Is there a gap in a qutrit chain with the moves 02 ↔ 11 and 12 ↔ 21?

Each site of an infinite chain has the states |0⟩, |1⟩, |2⟩, and H = Σhᵢ, where hᵢ acts on 2 consecutive sites as P₁ + P₂ + P₃, with orthogonal projectors on
P₁: 3|02⟩ − |11⟩
P₂: |12⟩ − 3|21⟩
P₃: the span of |20⟩, |22⟩
Bound Δ, the infimum of the positive spectrum over all finite defects and domain walls between zero-energy states.

All bounds are rounded outwards (lower ones down, upper ones up). The percentage width comes from the printed bounds, as does the percentage after “at least”, which is rounded down.

The moves conserve the count N(1) + 2N(2). Up to period 3, the repeating patterns on which no term acts are 0, 01 and 001.

Upper bounds. H maps a finite defect in such patterns only to other shapes and positions of it, and any positive level among these is at least Δ. A search of hundreds of defects for low levels gave these examples:
- …000 2002 000…, …000 2011 000…, …000 11002 000… and …000 11011 000… form a closed class, which stays in place. On it 10H = [[38,−3,−3,0], [−3,20,0,−3], [−3,0,20,−3], [0,−3,−3,2]]. Here the lowest level is (10 − 3√10)/5 ≤ 0.1027.
- …000 12 000…, …000 21 000…, …000 111 000… and …000 102 000… form a closed class, which stays in place. On it 10H = [[11,−3,0,0], [−3,18,−3,0], [0,−3,2,−3], [0,0,−3,19]]. Here the lowest level is (10 − √82)/10 ≤ 0.09447.
- …000 2 000… and …000 11 000… form a closed class, which stays in place. On it 10H = [[19,−3], [−3,1]]. Here the lowest level is (10 − 3√10)/10 ≤ 0.0513168.

On 3 sites, h₁+h₂ splits the strings on which it acts into connected classes:
002 011: [[9,−3], [−3,1]]/10, eigenvalues 0, 1
012 021 102 111: [[1,−3,0,0], [−3,18,0,−3], [0,0,9,−3], [0,−3,−3,2]]/10, characteristic polynomial x(x − 1)(50x² − 100x + 9), eigenvalues 0, (10 − √82)/10, 1, (10 + √82)/10
020 110: [[19,−3], [−3,1]]/10, characteristic polynomial 10x² − 20x + 1, eigenvalues (10 − 3√10)/10, (10 + 3√10)/10
022 112 121 202 211: [[19,−3,0,0,0], [−3,2,−3,0,0], [0,−3,10,0,−3], [0,0,0,19,−3], [0,0,−3,−3,10]]/10, characteristic polynomial (x − 2)(10000x⁴ − 40000x³ + 50100x² − 20200x + 829), eigenvalues 0.0461, 0.717, 1.28, 1.95, …
120 210: [[11,−3], [−3,9]]/10, characteristic polynomial 10x² − 20x + 9, eigenvalues (10 − √10)/10, (10 + √10)/10
122 212 221: [[11,−3,0], [−3,10,−3], [0,−3,19]]/10, eigenvalues 7/10, 13/10, 2
200 (and 1 more with this spectrum): 1
220 (and 1 more with this spectrum): 2

Lower bounds. Let εₘ be the least nonzero level of m consecutive terms with open ends. Terms more than 1 apart commute, so their products are ≥ 0, and ‖h‖ ≤ 1. Squaring the block and adding its translates, as Knabe did, then gives Δ ≥ (mεₘ − 1)/(m − 1), which no length below makes positive. More flexibly, a semidefinite program makes Σᵢⱼhᵢhⱼ/(m − |i − j|) − γΣhᵢ/m + Y⊗1 − 1⊗Y ≥ 0 on the block, where Y acts on the excited states of m − 1 terms, within each class of strings that they connect. Over all translates Y cancels and only distant products are missing, so H² ≥ γH and Δ ≥ γ.
m | largest matrix | εₘ ≥ | in the class of | unknowns in Y | γ | seconds
2 | 5 | 0.0461 | 022 | 4 | fails (≈ −0.052) | 0.03
3 | 12 | 0.0165 | 0022 | 38 | 0.00325 | 0.1
4 | 30 | 0.0165 | 00022 | 242 | 0.0513166 | 0.3
5 | 76 | 0.0165 | 000022 | – | not run | 0.08
6 | 196 | 0.0165 | 0000022 | – | not run | 0.2

What mattered at m = 4. Each version of that inequality is limited by a worst block state (uncertified), whose products at distance 0, 1, … add up to about the best γ, in units of its energy. With Y = 0 it has ≈0, 30, 50, 20% of its energy on successive terms, whereas Y forces equal shares.
version | % of its energy in the leading parts of h | products by distance | γ
Y = 0 | P₁: 49, P₂: 40, P₃: 11 | 1.000, −1.312, 0.001, ≈0 | none
no products beyond distance 1 | P₁: 50, P₃: 50 | 1.0000, −0.9487 | 0.0513166
full | P₁: 50, P₃: 50 | 1.0000, −0.9487, ≈0, ≈0 | 0.0513166

So 0.0513166 ≤ Δ ≤ 0.0513168, a width of under 0.001% of the upper bound. The level ε₆ ≤ 0.0166, with ≈0, ≈0, ≈0, 30, 50, 20% of its energy on successive terms (averaged over its degenerate states), lies at least 67% below Δ: the ends put it inside the bulk gap.